Cutting a C₂₄H₁₆ hydrocarbon with five hexagons into fragments: lower bounds in the Hubbard model

The molecule is C₂₄H₁₆, with the SMILES C=C1C=CC2=CC3=C4C(=CC=C3)C(C3=CC=CC=C3)=CC=C4C2=C1. Its 24 carbons, numbered in that order, have one π orbital each, and the 28 bonds are 1–2–…–12, 13–14–…–19, 20–21–22–23–24, 2–24, 5–23, 7–12, 8–22, 9–13, 13–20 and 14–19. The Hamiltonian is H = −t Σ hᵢⱼ + U Σ nᵢ↑nᵢ↓, where hᵢⱼ = Σσ (c†ᵢσ cⱼσ + h.c.) hops along a bond. Here t = 1 and U = 8, so energies are in units of t.

We bound E₀, the lowest energy of this finite lattice model with 24 π electrons, using interacting pieces of at most six atoms.

Bounds are rounded outwards (lower ones down, upper ones up). Gaps and percentages come from the printed numbers.

From above, the best determinant found, which breaks spin symmetry with |n↑ − n↓| up to 0.97, gives −6.845 and a matrix-product state of bond dimension 300 gives E₀ ≤ −8.782, with a hopping energy of −16.8. For a lower bound, put xᵢ = nᵢ − 1 and qᵢ = xᵢ²/2. Since Σxᵢ = 0, the on-site terms equal 8Σqᵢ. If H is cut into pieces, E₀ is at least the sum of their lowest eigenvalues, each taken over all electron numbers N and spins S (Anderson's bound).

Start with the stars (an atom and its neighbours). A piece that lies inside a larger one is dropped. Each term is shared equally among those of the 23 pieces that contain it. Like pieces share a row.

piece | how many | N, S | energy ≥
−h₁₂ − (1/2)(h₂₃ + h₂,₂₄) + 8q₁ + (8/3)(q₂ + q₃ + q₂₄) | 1 | 4, 1 | −0.9052
−(1/2)(h₂₃ + h₃₄) + (8/3)(q₂ + q₃ + q₄) | 5 | 3, 1/2 | −0.4988
−(1/2)(h₂,₂₄ + h₂₃,₂₄) + (8/3)(q₂ + q₂₄) + 2q₂₃ | 8 | 3, 1/2 | −0.5282
−(1/2)(h₄₅ + h₅₆ + h₅,₂₃) + (8/3)(q₄ + q₆) + 2(q₅ + q₂₃) | 3 | 4, 1 | −0.7546
−(1/2)(h₅₆ + h₆₇) + 2(q₅ + q₇) + (8/3)q₆ | 1 | 3, 1/2 | −0.5567
−(1/2)(h₅,₂₃ + h₂₂,₂₃ + h₂₃,₂₄) + 2(q₅ + q₂₂ + q₂₃) + (8/3)q₂₄ | 4 | 4, 1 | −0.7844
−(1/2)(h₇₈ + h₈₉ + h₈,₂₂) + 2(q₇ + q₈ + q₉ + q₂₂) | 1 | 4, 1 | −0.8137

So E₀ ≥ −0.9052 − 5×0.4988 − 8×0.5282 − 3×0.7546 − 0.5567 − 4×0.7844 − 0.8137 = −14.3966. The pieces' ground states disagree: ⟨h₂₃⟩ is 0.59 in {1, 2, 3, 24} but 0.89 in {2, 3, 4} (the symmetry-averaged trial state has 0.49), and ⟨q₈⟩ is 0.051 in {8, 9, 10, 13} but 0.121 in {7, 8, 9, 22} (the trial state has 0.050). Moving a little of a term to the piece where it contributes the higher energy raises the sum.

The next table tunes the shares, then adds a free-electron piece that spans the whole graph (its minimum is −Σ|one-electron levels|), and then lets overlapping pieces trade terms Sᵢ·Sⱼ, xᵢxⱼ and longer hops that cancel in the sum. A linking piece is a bond that those rings miss, with its neighbours if that makes at most six.

pieces | how many | atoms in each | equal | tuned | free piece | trades | gap/hopping energy | seconds
bonds | 28 | 2 | −26.03 | −25.76 | −22.96 | −22.96 | 84% | 4.4
stars | 23 | 3–4 | −14.40 | −11.25 | −11.25 | −11.10 | 14% | 7.6
connected triples | 41 | 3 | −16.13 | −13.57 | −13.57 | −13.49 | 28% | 15
hexagons with linking pieces | 7 | 4–6 | −11.99 | −11.08 | −11.08 | −10.94 | 13% | 27
connected sets of four | 69 | 4 | −15.51 | −10.82 | −10.82 | −10.42 | 9.8% | 200
bonds with all their neighbours | 27 | 4–6 | −13.58 | −10.21 | −10.21 | −9.91 | 6.7% | 120

For the bonds with all their neighbours, the three steps remove 70%, 0% and 6% of the equal shares' gap. The connected sets of four end above the hexagons with linking pieces, although the latter have up to six atoms.

Here is a whole certificate on the hexagons with linking pieces, with the shares from the column “tuned” rounded. A piece's slack is its mean in the trial state less its bound.

piece | copies | N, S | energy ≥ | slack
−h₁₂ − 0.6h₂₃ − 0.5h₂,₂₄ + 8q₁ + 8.3q₂ + q₃ − 0.1q₂₄ | 1 | 3, 1/2 or 5, 1/2 | −0.715 | 0.070
−0.4h₂₃ − 0.5(h₂,₂₄ + h₅,₂₃) − (h₃₄ + h₄₅ + h₂₃,₂₄) − 0.3q₂ + 7q₃ + 8q₄ + 4.2q₅ + 3.4q₂₃ + 8.1q₂₄ | 1 | 6, 0 | −1.831 | 0.392
−(h₅₆ + h₆₇ + h₂₂,₂₃) − 0.5h₅,₂₃ − 0.4h₇₈ − 0.6h₈,₂₂ + 3.8q₅ + 8q₆ + 3.7q₇ + 1.9q₈ + 5.5q₂₂ + 4.6q₂₃ | 1 | 6, 0 | −2.051 | 0.814
−0.6(h₇₈ + h₈₉) − (h₇,₁₂ + h₉,₁₀ + h₁₀,₁₁ + h₁₁,₁₂) + 4.3q₇ + 3.9q₈ + 4.1q₉ + 8(q₁₀ + q₁₁ + q₁₂) | 1 | 6, 0 | −2.041 | 0.405
−0.4(h₈₉ + h₈,₂₂ + h₉,₁₃) − 0.5h₁₃,₂₀ − (h₂₀,₂₁ + h₂₁,₂₂) + 2.2q₈ + 3.2q₉ + 0.5q₁₃ + 7.2q₂₀ + 8q₂₁ + 2.5q₂₂ | 1 | 6, 0 | −1.616 | 0.361
−0.6h₉,₁₃ − h₁₃,₁₄ − 0.5(h₁₃,₂₀ + h₁₄,₁₅ + h₁₄,₁₉) + 0.7q₉ + 7.5q₁₃ + 8.5q₁₄ + 0.6(q₁₅ + q₁₉) + 0.8q₂₀ | 1 | 6, 0 | −1.048 | 0.231
−0.5(h₁₄,₁₅ + h₁₄,₁₉) − (h₁₅,₁₆ + h₁₆,₁₇ + h₁₇,₁₈ + h₁₈,₁₉) − 0.5q₁₄ + 7.4(q₁₅ + q₁₉) + 8(q₁₆ + q₁₇ + q₁₈) | 1 | 6, 0 | −1.798 | 0.043

So E₀ ≥ −0.715 − 1.831 − 2.051 − 2.041 − 1.616 − 1.048 − 1.798 = −11.100. The slacks add up to 2.316, which is this certificate's gap up to rounding, and 35% of that lies in the piece on {5, 6, 7, 8, 22, 23}. The best entry in the table of all the cuts gives −9.91 ≤ E₀ ≤ −8.782.